The lowest band of a two-dimensional electron in a reversing magnetic field

H = −∂²/∂x² + (−i∂/∂y − A(x))² + V(x) acts in the continuum plane. The field B = A′ is 1 for x < 0, 0.5 for 0 < x < 1, −2 for 1 < x < 1.5 and 1 for x > 1.5, and A(0) = 0. V is 0.5 for 1 < x < 1.5, and otherwise 0. Enclose E, the bottom of the spectrum.

Bounds are rounded outwards (lower ones down, upper ones up), and the least values of G and the parabolas' minima are rounded down. Gaps come from the printed numbers.

Here A = x, ½x, −2x + 2.5 and x − 2 in turn. For ψ = e^(iky)f(x), the potential for f is (A − k)² + V, with lowest level E(k). The commutator of the two velocities gives H ≥ −B + V ≥ −1. Keeping some kinetic energy, H ≥ −0.64∂²/∂x² + 0.6B + V, a potential with steps 0.6, 0.3, −0.7 and 0.6 whose spectrum starts above 0.375.

From above, take f = 8 + 2x − x² on −2 < x < 4, and 0 elsewhere.
x | ∫f² | ∫f′² | ∫Af² | ∫A²f²
−2 to 0 | 272/5 | 104/3 | −464/15 | 2816/105
0 to 1 | 376/5 | 4/3 | 1171/60 | 2773/420
1 to 1.5 | 6361/160 | 1/6 | 89/480 | 44363/13440
1.5 to 4 | 2875/32 | 215/6 | 8375/384 | 80375/2688
The best k is ⟨A⟩ ≈ 0.0408, with energy 0.2778 + 0.2570 − 0.0017 + 0.0767 (the last from V), so E ≤ 0.610.

At k = 0.1, for any continuous F, expanding ∫(f′ + Ff)² ≥ 0 bounds E(k) by the least of G = F′ − F² + (A − 0.1)² + V.
x | F | G | least
below −1 | −0.38 + 0.9x | 0.7656 + 0.484x + 0.19x² | 0.457
−1 to −0.75 | −0.4 + 0.88x | 0.73 + 0.504x + 0.2256x² | 0.451
−0.75 to −0.5 | −0.4 + 0.88x | 0.73 + 0.504x + 0.2256x² | 0.478
−0.5 to −0.25 | −0.44 + 0.8x | 0.6164 + 0.504x + 0.36x² | 0.454
−0.25 to 0 | −0.45 + 0.76x | 0.5675 + 0.484x + 0.4224x² | 0.472
0 to 0.25 | −0.45 + 0.68x | 0.4875 + 0.512x − 0.2124x² | 0.487
0.25 to 0.5 | −0.42 + 0.56x | 0.3936 + 0.3704x − 0.0636x² | 0.482
0.5 to 0.75 | −0.38 + 0.48x | 0.3456 + 0.2648x + 0.0196x² | 0.482
0.75 to 1 | −0.32 + 0.4x | 0.3076 + 0.156x + 0.09x² | 0.475
1 to 1.25 | 0.12 − 0.04x | 6.2056 − 9.5904x + 3.9984x² | 0.454
1.25 to 1.5 | 0.12 − 0.04x | 6.2056 − 9.5904x + 3.9984x² | 0.465
1.5 to 1.75 | −0.48 + 0.36x | 4.5396 − 3.8544x + 0.8704x² | 0.460
1.75 to 2 | −0.76 + 0.52x | 4.3524 − 3.4096x + 0.7296x² | 0.451
2 to 2.25 | −1 + 0.64x | 4.05 − 2.92x + 0.5904x² | 0.468
2.25 to 2.5 | −1.09 + 0.68x | 3.9019 − 2.7176x + 0.5376x² | 0.467
2.5 to 2.75 | −1.09 + 0.68x | 3.9019 − 2.7176x + 0.5376x² | 0.467
2.75 to 3 | −0.98 + 0.64x | 4.0896 − 2.9456x + 0.5904x² | 0.454
above 3 | −1.76 + 0.9x | 2.2124 − 1.032x + 0.19x² | 0.826
So E(0.1) ≥ 0.451, against an uncertified estimate of 0.534.

Outside −3 ≤ k ≤ 3, |A − k| ≥ 2.5 for 0 ≤ x ≤ 1.5. Any zero of A − k then has 2.5 magnetic lengths of uniform field on each side. Cut out with Neumann ends, that oscillator starts above 0.98|B|, and the potential is higher everywhere else, so E(k) ≥ 0.98. In between, E(k) − k² is a minimum of functions linear in k, so it's concave and lies above its chords. Fine step potentials bound E(k) at each node:
k | E(k) ≥ | parabola below E back to the last node (rounded) | its minimum
−3 | 0.999 | – | –
−2.2 | 0.999 | k² + 5.2000k + 7.5990 | 0.839 at −2.60
−1.4 | 0.982 | k² + 3.5788k + 4.0323 | 0.830 at −1.79
−0.5 | 0.710 | k² + 1.5978k + 1.2589 | 0.620 at −0.80
0 | 0.535 | k² + 0.1500k + 0.5350 | 0.529 at −0.08
0.1 | 0.534 | k² − 0.1100k + 0.5350 | 0.531 at 0.06
0.5 | 0.654 | k² − 0.3000k + 0.5540 | 0.531 at 0.15
1.4 | 0.984 | k² − 1.5333k + 1.1707 | 0.582 at 0.77
2.2 | 0.999 | k² − 3.5813k + 4.0378 | 0.831 at 1.79
3 | 0.999 | k² − 5.2000k + 7.5990 | 0.839 at 2.60
The weakest stretch, −0.5 to 0, gives E ≥ 0.529.

Finite elements at k = 0.059 give E ≤ 0.533315. Adding nodes where the bound is weakest, with each E(k) bounded to five places:
nodes | weakest k | lower | gap/max abs(B) | seconds
2 | −8e-7 | −8.1 | 4.3 | 0.9
4 | 1.42 | −1.5 | 1.0 | 2
7 | −2.19 | 0.35 | 0.092 | 2
11 | 0.15 | 0.5318 | 7.6e-4 | 4
14 | 0.07 | 0.533229 | 4.3e-5 | 5
With 14 nodes, the parabolas stay above the unrounded upper bound outside [0.05, 0.1], so any minimizing k lies there.

At k = 0.059, ⟨x⟩ ≈ 1.00, ⟨(A − k)²⟩ ≈ 0.195 and E″ ≈ 1.3, and the regions hold 0.1757, 0.3358, 0.1638 and 0.3247 of the state (uncertified). The band dips at least 0.466 below the bulk Landau level 1.